Ising network of six spins with a mode that stretches two bonds

With Pauli matrices X, Y, Z, and no cut-off on the quanta, whose energy is the unit,
H = h + a†a + gV(a + a†), g = 0.8,
h = 0.25(X₁ + X₂ + X₃ + X₄ + X₅ + X₆) + 0.25(Z₁Z₂ + Z₁Z₆ + Z₂Z₃ + Z₂Z₄ + Z₂Z₅ + Z₂Z₆ + Z₃Z₄ + Z₄Z₅),
V = Z₂Z₆ + Z₄Z₅.
Enclose the lowest energy E.

Bounds are rounded outwards (lower ones down, upper ones up). Gaps come from the printed numbers.

h has the lowest level −1.835. With |A|² = A†A, dropping |a + gV|² leaves h − 0.64V² ≥ −3.973, where
V² = 2 + 2Z₂Z₄Z₅Z₆.
The bound ignores the commutators
C = [h, V] = −0.5i(Y₂Z₆ + Z₂Y₆ + Y₄Z₅ + Z₄Y₅),
D = [V, C] = −X₂ − X₄ − X₅ − X₆,
C†C = 1 + 0.5(X₂X₆ + X₄X₅) + 0.5(Y₂Y₄Z₅Z₆ + Y₂Z₄Y₅Z₆ + Z₂Y₄Z₅Y₆ + Z₂Z₄Y₅Y₆).

Eigenstates have ⟨[H, Va]⟩ = ⟨(C − V)a − gV²⟩ = 0. Adding cg times this and its adjoint turns the square into |a + g(1 − c)V − gcC|², and leaves h − g²[(1 + c²)V² − c(1 − c)D + c²C†C]. Its lowest level, a lower bound on E for any c, is at least −3.962 at c = 0.02, −3.958 at 0.03, −3.953 at 0.05, −3.957 at 0.1 and −3.983 at 0.15 (near the best of eleven values tried, 20 ms in all). For c = 0.05 the operator is
h − 0.6416V² + 0.0304D − 0.0016C†C = −1.2848 + 0.25(X₁ + X₃) + 0.2196(X₂ + X₄ + X₅ + X₆) + 0.25(Z₁Z₂ + Z₁Z₆ + Z₂Z₃ + Z₂Z₄ + Z₂Z₅ + Z₂Z₆ + Z₃Z₄ + Z₄Z₅) − 0.0008(X₂X₆ + X₄X₅) − 0.0008(Y₂Y₄Z₅Z₆ + Y₂Z₄Y₅Z₆ + Z₂Y₄Z₅Y₆ + Z₂Z₄Y₅Y₆) − 1.2832Z₂Z₄Z₅Z₆.

The adiabatic bound works with the coordinate q = (a + a†)/2 instead. The zero-point energy of an oscillator of frequency κ gives a†a ≥ (1 − κ²)q² − (1 − κ)/2, and what is left can be minimized at each q. The lowest level of h + 1.6qV is concave in q, so it lies above its chords, and its slope is at most 3.2 in size. At q = −2, −1.75, …, 2 it is at least −7.249, −6.454, −5.662, −4.872, −4.088, −3.316, −2.573, −1.948, −1.835, −2.339, −3.046, −3.806, −4.583, −5.369, −6.16, −6.953, −7.748. With κ = 0.1 the worst piece is −1.402 − 3.172q + 0.99q² − 0.45, at q ≈ 1.602, so E ≥ −4.393. A finer and wider grid gives −4.392 at κ = 0.1, and a coherent state at q = 1.5625 gives E ≤ −3.916.

Ritz gives −2.642 with 1 quantum, −3.191 with 2, −3.713 with 4 and −3.9154 with 8. From below, E ≥ x if every 64×64 pivot Fₙ = h + n − x − (n + 1)g²VFₙ₊₁⁻¹V is positive, where a completed square shows Fₙ ≥ n/2 for large n. With that and Ritz at 27 quanta, E is in [−3.9209097, −3.9209096] (0.2 s). Relative to the shift from h's level (≈ 2.09) the gaps are 2.5% (square), 1.5% (commutator) and 23% (adiabatic).

uncertified means | h | V² | D | C†C
lowest level at c = 0 | −1.52 | 3.84 | 1.05 | 1.09
at c = 0.05 | −1.48 | 3.89 | 0.83 | 1.10
Ritz state, with ⟨a†a⟩ ≈ 2.5 | −1.41 | 3.95 | 0.46 | 1.22

As g varies, with the lower bounds on the left:
g | square | commutator (c) | adiabatic (κ) | E | coherent state
0.2 | −1.928 | −1.915 (0.2) | −2.064 (0.7) | [−1.896, −1.895] | −1.861
0.4 | −2.259 | −2.221 (0.2) | −2.517 (0.35) | [−2.166, −2.165] | −2.120
0.6 | −2.928 | −2.893 (0.1) | −3.288 (0.15) | [−2.845, −2.844] | −2.831
0.8 | −3.973 | −3.953 (0.05) | −4.392 (0.1) | [−3.921, −3.920] | −3.916
1.2 | −7.115 | −7.106 (0.03) | −7.580 (0.05) | [−7.092, −7.091] | −7.090
1.6 | −11.575 | −11.570 (0.02) | −12.062 (0) | [−11.562, −11.561] | −11.558